Magnetization steps of spins 1/2 on a trivalent cage of 2 quadrilaterals and 8 pentagons

All 16 sites have spin s = 1/2. H = Σ J Sᵢ·Sⱼ over 24 bonds:
J = 1 on the path 1–2–…–16, 1–4, 1–7, 2–9, 3–11, 5–12, 6–14, 8–15, 10–16, 13–16
Bound the lowest energy E(S) of each total spin. With M the total Sᶻ, which M are provably the ground state's in H − hM?

Bounds on E(S) are rounded outwards (lower ones down, upper ones up), and the largest ε is rounded up. Gaps, steps and percentages come from the printed numbers.

The polarized state has E(8) = 24×0.25 = 6. A magnon Σ uᵢS⁻ᵢ lowers this by ε if εuᵢ = Σⱼ J sⱼ(uᵢ − uⱼ). Here Σⱼ J sⱼ is 1.5 on every site, which leads to ε(ε − 1)(ε² − 3ε + 1)(ε² − 4ε + 7/2)²(ε⁴ − 6ε³ + (25/2)ε² − (21/2)ε + 23/8)² = 0. The largest ε is the top root of ε² − 4ε + 7/2, just under 2.7072 (2-fold). Magnons are bosons whose hard cores and SᶻSᶻ repulsion (J > 0) only raise the energy, so E(8 − k) ≥ 6 − 2.7072k, and ε is the saturation field.

For S = 3, split H − 1.75M into solvable pieces and their symmetry images, whose minima add up to a lower bound. S(A) sums the spins on the sites A, and a ⊗ b → c gives the sizes of two spins and of their sum. M′ is a piece's own M:
  0.75 S₁·S₇ − 0.75M′ is least at 1/2 ⊗ 1/2 → 0: 0.75×(−0.75) − 0.75×0 = −0.5625; likewise S₂·S₉, S₃·S₁₁, S₄·S₅, S₆·S₁₄, S₈·S₁₅, S₁₀·S₁₆ and S₁₂·S₁₃
  0.5 S₅·S₆ − 0.5M′ is least at 1/2 ⊗ 1/2 → 0: 0.5×(−0.75) − 0.5×0 = −0.375; likewise S₅·S₁₂, S₆·S₇, S₇·S₈, S₈·S₉, S₉·S₁₀, S₁₀·S₁₁ and S₁₁·S₁₂
  0.25 S₅·S(4,6,12) is least at 1/2 ⊗ 3/2 → 1: 0.25×(−1.25) = −0.3125 [8 images]
  S(1,3)·S(2,4) − M′ is least at 1 ⊗ 1 → 0: −2 − 1×0 = −2; likewise S(13,15)·S(14,16)
Bonds in several pieces get their full J: 0.75 + 0.25 = 1 on 1–7; 0.5 + 2×0.25 = 1 on 5–6 (and bonds equivalent by symmetry). The pieces' fields total 1 + 0.75 = 1.75 on 1, 2, 3, 4, 13, 14, 15, 16; 0.75 + 2×0.5 = 1.75 on 5…12. The sum is −8×0.5625 − 8×0.375 − 8×0.3125 − 2×2 = −14, so at M = S, E(S) ≥ −14 + 1.75S.

A moment bound minimizes ⟨H⟩ requiring only ⟨O†O⟩ ≥ 0 for spin polynomials O of a given degree (at degree 3, scalars and vectors on connected sites), and that S² acts as S(S+1) in the moments used. From degree 2 it also uses two facts about a sector's lowest state: ⟨[H, Sᵢ·Sⱼ×Sₖ]⟩ = 0, and ⟨[O, [H, O]]⟩ ≥ 0 for O = Σ c Sᵢ·Sⱼ. At S = 3 the sizes are 13 (<0.1 s), 402 (0.9 s) and 1077 (3 s) moments. Certified bounds on E(S), with the pieces retuned for each S:
S | multiplets | magnons ≥ | pieces ≥ | degree 1 ≥ | degree 2 ≥ | degree 3 ≥ | trial ≤
7 | 15 | 3.292 | 3.000 | −4.690 | 3.209 | 3.292 | 3.293
6 | 104 | 0.585 | 0.000 | −7.023 | 0.376 | 0.565 | 0.594
5 | 440 | −2.122 | −3.000 | −9.023 | −2.177 | −1.951 | −1.762
4 | 1260 | −4.829 | −6.000 | −10.690 | −4.410 | −4.162 | −3.718
3 | 2548 | −7.536 | −8.750 | −12.023 | −6.142 | −5.960 | −5.554
2 | 3640 | −10.244 | −10.000 | −13.023 | −7.351 | −7.186 | −6.819
1 | 3432 | −12.951 | −10.000 | −13.690 | −8.055 | −7.884 | −7.594
0 | 1430 | −15.658 | −10.000 | −14.023 | −8.311 | −8.118 | −8.041

Relative to the spectrum's width, about 6 + 8.041 = 14.041, the worst gaps to the trial energies are 54% for magnons (at S = 0), 23% for pieces (at S = 3), 57% for degree 1 (at S = 7), 4.9% for degree 2 (at S = 4) and 3.2% for degree 3 (at S = 4).

M = S is lowest wherever its trial energy − hS is below the lower bound − hS′ of every other spin S′. That proves these steps below saturation:
  M = 0 between h = 0 and −7.884 + 8.041 = 0.157
  M = 6 between h = 0.594 + 1.951 = 2.545 and 3.292 − 0.594 = 2.698
The widest of these, at M = 0, spans 5.8% of the saturation field. The table leaves M = 1, 2, 3, 4, 5 and 7 undecided.